Five impenetrable particles of unequal masses

Point particles of masses 3, 3, 3, 4 and 4 keep that order in a hard box of length 1. H = −Σ(1/mᵢ)∂ᵢ², and ψ vanishes at every contact, so this is a billiard in a 5-simplex. Bound its ground energy E, in units of π².

Bounds are rounded outwards (lower ones down, upper ones up). Percentages come from the printed bounds.

Equal masses m are free fermions with E = 55/m, and adding mass lowers E, so 55/4 ≤ E ≤ 55/3.

Let s₀, …, s₅ be the gaps. Their product φ is positive, and its local energy Hφ/φ, whose minimum is a lower bound (Barta), is 2/(3s₀s₁) + 2/(3s₁s₂) + 2/(3s₂s₃) + 1/(2s₃s₄) + 1/(2s₄s₅). Apply AM–GM with the weights (8, 5, 6, 5, 7)/31. The resulting monomial is least at s = (8, 13, 11, 11, 12, 7)/62, so π²E ≥ 8×31³/(7⁷·8⁸·11²²·12¹²·13¹³·15⁵·18⁶·20⁵·24⁸·28⁷)^(1/31), or E ≥ 10.22.

Dropping the kinetic energy of every (k + 1)-th particle turns it into a wall that may stand anywhere. A block between walls costs e/length², and by Hölder the blocks together cost at least (Σ∛e)³. Unequal blocks are triangles and tetrahedra, certified by finite elements. Their e and all cube roots are rounded down.

k | frozen particles | blocks' masses and e | cost
1 | 1, 3, 5 | (3) 1/3; (4) 1/4 | (0.693 + 0.629)³ ≥ 2.310
1 | 2, 4 | (3) 1/3; (3) 1/3; (4) 1/4 | (0.693 + 0.693 + 0.629)³ ≥ 8.181
2 | 1, 4 | (3, 3) 5/3; (4) 1/4 | (1.185 + 0.629)³ ≥ 5.969
2 | 2, 5 | (3) 1/3; (3, 4) 1.450 | (0.693 + 1.131)³ ≥ 6.068
2 | 3 | (3, 3) 5/3; (4, 4) 5/4 | (1.185 + 1.077)³ ≥ 11.57
3 | 1, 5 | (3, 3, 4) 4.237 | (1.618)³ ≥ 4.235
3 | 2 | (3) 1/3; (3, 4, 4) 3.888 | (0.693 + 1.572)³ ≥ 11.61
3 | 3 | (3, 3) 5/3; (4, 4) 5/4 | (1.185 + 1.077)³ ≥ 11.57
3 | 4 | (3, 3, 3) 14/3; (4) 1/4 | (1.671 + 0.629)³ ≥ 12.16

Each particle moves in k of its k + 1 rows, so E ≥ 2.310 + 8.181 ≥ 10.49, E ≥ (5.969 + 6.068 + 11.57)/2 ≥ 11.80 and E ≥ (4.235 + 11.61 + 11.57 + 12.16)/3 ≥ 13.19. From above, try Πsᵃ, with a power a for each gap.

gap | adjacent Σ1/m | a | Σ(1/m)/(2a − 1) | mean s
s₀ | 1/3 | 5/4 | 2/9 | 3.5/23 = 0.152
s₁ | 1/3 + 1/3 = 2/3 | 3/2 | 1/3 | 4/23 = 0.174
s₂ | 1/3 + 1/3 = 2/3 | 3/2 | 1/3 | 4/23 = 0.174
s₃ | 1/3 + 1/4 = 7/12 | 3/2 | 7/24 | 4/23 = 0.174
s₄ | 1/4 + 1/4 = 1/2 | 3/2 | 1/4 | 4/23 = 0.174
s₅ | 1/4 | 5/4 | 1/6 | 3.5/23 = 0.152

With Σ(2a + 1) = 23 and the fourth column's sum, Dirichlet's integral gives π²E ≤ 22×21×(115/72)/4. A polynomial factor improves on it:

degree | terms | E ≤ | excess over 13.75 | time
0 | 1 | 18.70 | 36% | 4 ms
1 | 6 | 18.36 | 34% | 5 ms
2 | 21 | 17.31 | 26% | 5 ms
3 | 56 | 16.98 | 23% | 8 ms

So 13.75 ≤ E ≤ 16.98, where the lower bound is the equal-mass one, which no later step beats. The last trial state has the mean gaps (0.147, 0.186, 0.187, 0.179, 0.168, 0.133).